Rydberg blockade on a 27-site patch of the square lattice, at detuning Δ = 0.5

27 atoms sit on a square grid of spacing 1 (dots are empty):
  .  .  1  .  .  .  2  .  .
  .  3  4  .  .  .  5  6  .
  7  8  9 10 11 12 13 14 15
  . 16 17 18 19 20 21 22  .
  .  . 23 24 25 26 27  .  .
A radius of 2.1 blockades 98 pairs. No such pair may be doubly excited. In units of half the Rabi frequency, H = −Σ σˣᵢ − Δk on the allowed configurations, where k counts excited atoms and Δ = 0.5. Bound the lowest energy E₀.

Bounds, including those on Hψ/ψ, ⟨k⟩ and the cliques' levels, are rounded outwards (lower ones down, upper ones up). Widths come from the printed bounds.

Keeping the blockade only inside the cliques {1,4}, {2,5}, {3,7,8,9,16}, {6,13,14,15,22}, {10,11,12,19}, {17,18,23,24}, {20,21,26,27}, {25} enlarges the space, which can only lower the energy. Each clique is then a superatom whose drive grows as √size, with lowest level −(0.5 + √(0.25 + 4×5))/2 = −2.5, −(0.5 + √(0.25 + 4×4))/2 > −2.266, −(0.5 + √(0.25 + 4×2))/2 > −1.687 and −(0.5 + √(0.25 + 4×1))/2 > −1.281, so E₀ ≥ −2×2.5 − 3×2.266 − 2×1.687 − 1.281 = −16.453.

Off-diagonal elements are ≤ 0, so E₀ ≥ min Hψ/ψ for any ψ > 0 (Barta). The N(k) configurations with k excitations leave at most F(k) atoms free to be excited. Take ψ = 0.55ᵏ. Then Hψ/ψ (last column) is lowest for an excited set that leaves the most free:
k | N | such a set | its free atoms | F | −k/0.55 − 0.5k − 0.55F ≥
0 | 1 | {} | {1…27} | 27 | −14.85
1 | 27 | {1} | {2,5,6,7,8,10…27} | 23 | −14.97
2 | 253 | {1,7} | {2,5,6,10…15,17…27} | 20 | −15.64
3 | 1026 | {1,2,7} | {10,11,12,14,15,17…27} | 16 | −15.76
4 | 1913 | {1,2,7,15} | {10,11,12,17…21,23…27} | 13 | −16.43
5 | 1695 | {1,2,7,15,23} | {10,11,12,19,20,21,26,27} | 8 | −16
6 | 678 | {1,2,7,10,15,23} | {20,21,26,27} | 4 | −16.11
7 | 94 | {1,2,7,10,14,20,23} | {} | 0 | −16.23
So this ψ gives E₀ ≥ −16.43. From above, ψ = 0.55ᵏ weights the rows by N×0.3025ᵏ ≈ 1, 8.17, 23.2, 28.4, 16.0, 4.29, 0.519, 0.0218. The unrounded weights give ⟨k⟩ ≥ 2.800, so E₀ ≤ −(0.5 + 2/0.55)⟨k⟩ ≤ −11.58.

Now let ψ be any function of k. Barta gives E₀ ≥ −16.01 if every ratio r(k) = ψ(k+1)/ψ(k) has F(k)r(k) ≤ 16.01 − 0.5k − k/r(k−1). Rounding each down:
  r(0) = 16.01/27 → 0.5929
  r(1) = (16.01 − 0.5 − 1/0.5929)/23 → 0.601
  r(2) = (16.01 − 1 − 2/0.601)/20 → 0.5841
  r(3) = (16.01 − 1.5 − 3/0.5841)/16 → 0.5858
  r(4) = (16.01 − 2 − 4/0.5858)/13 → 0.5524
  r(5) = (16.01 − 2.5 − 5/0.5524)/8 → 0.5573
  r(6) = (16.01 − 3 − 6/0.5573)/4 → 0.5609
and finally 16.01 − 3.5 − 7/0.5609 ≈ 0.030 ≥ 0. This is a tridiagonal eigenproblem with squared off-diagonals (k+1)F(k) = 27, 46, 60, 64, 65, 48, 28. Rayleigh's upper bound replaces F(k) by its mean (k+1)N(k+1)/N(k), giving 27, 2²×253/27 ≈ 37.5, 3²×1026/253 ≈ 36.5, 4²×1913/1026 ≈ 29.8, 5²×1695/1913 ≈ 22.2, 6²×678/1695 ≈ 14.4, 7²×94/678 ≈ 6.79.

Or each excited atom brings its own factor:
atoms | neighbours | factor | true occupation ≈
1, 2 | 1: {3,4,9} | 0.87 | 0.40
7, 15 | 7: {3,8,9,16} | 0.72 | 0.33
3, 6 | 3: {1,4,7,8,9,16} | 0.33 | 0.03
4, 5 | 4: {1,3,8,9,10,17} | 0.61 | 0.10
23, 27 | 23: {9,16,17,18,24,25} | 0.69 | 0.23
8, 14 | 8: {3,4,7,9,10,16,17} | 0.53 | 0.09
16, 22 | 16: {3,7,8,9,17,18,23} | 0.58 | 0.06
24, 26 | 24: {10,17,18,19,23,25,26} | 0.53 | 0.11
11 | 11: {9,10,12,13,18,19,20,25} | 0.67 | 0.23
25 | 25: {11,18,19,20,23,24,26,27} | 0.47 | 0.04
10, 12 | 10: {4,8,9,11,12,17,18,19,24} | 0.57 | 0.07
17, 21 | 17: {4,8,9,10,16,18,19,23,24} | 0.51 | 0.06
18, 20 | 18: {9,10,11,16,17,19,20,23,24,25} | 0.4 | 0.04
19 | 19: {10,11,12,17,18,20,21,24,25,26} | 0.44 | 0.05
9, 13 | 9: {1,3,4,7,8,10,11,16,17,18,23} | 0.24 | 0.01
Of the 5687 configurations, none is worse than the first of these three:
  {1,7,10,13,23,26} excited, none free: −3 − 1/0.87 − 1/0.72 − 1/0.57 − 1/0.24 − 1/0.69 − 1/0.53 ≥ −14.796
  {3,10,13,23,26} excited, none free: −2.5 − 1/0.33 − 1/0.57 − 1/0.24 − 1/0.69 − 1/0.53 ≥ −14.788
  {1,2,7,10,14,20,23} excited, none free: −3.5 − 2/0.87 − 1/0.72 − 1/0.57 − 1/0.53 − 1/0.4 − 1/0.69 ≥ −14.779
So E₀ ≥ −14.796, against −16.43 with one factor.

Barta's and Rayleigh's bounds, each optimized separately, with parameters counted after symmetry and widths relative to the 8.848 that driving provably gains below −3.5:
  ψ(k), from the two tridiagonal eigenvalues (7 parameters): [−16.0090, −11.6658], 49%
  a factor per excited atom (15 parameters, 0.1 s): [−14.7476, −12.2822], 28%
  × a function of k (21 parameters, 0.2 s): [−13.8722, −12.2973], 18%
  × a factor per free atom (34 parameters, 0.5 s): [−12.6665, −12.3430], 3.7%
  × pair factors at distance 2 in the blockade graph (90 parameters, 7 s): [−12.5022, −12.3451], 1.8%
  eigenvector (all 5687 configurations): [−12.3481, −12.3480]

Eigenvectors also give E₀ ≥ −11.5434 at Δ = 0.25 and −13.2407 at 0.75. By concavity in Δ, the ground state's ⟨k⟩ lies between 4(12.348 − 11.5434) = 3.2184 and 4(13.2407 − 12.348) = 3.5708.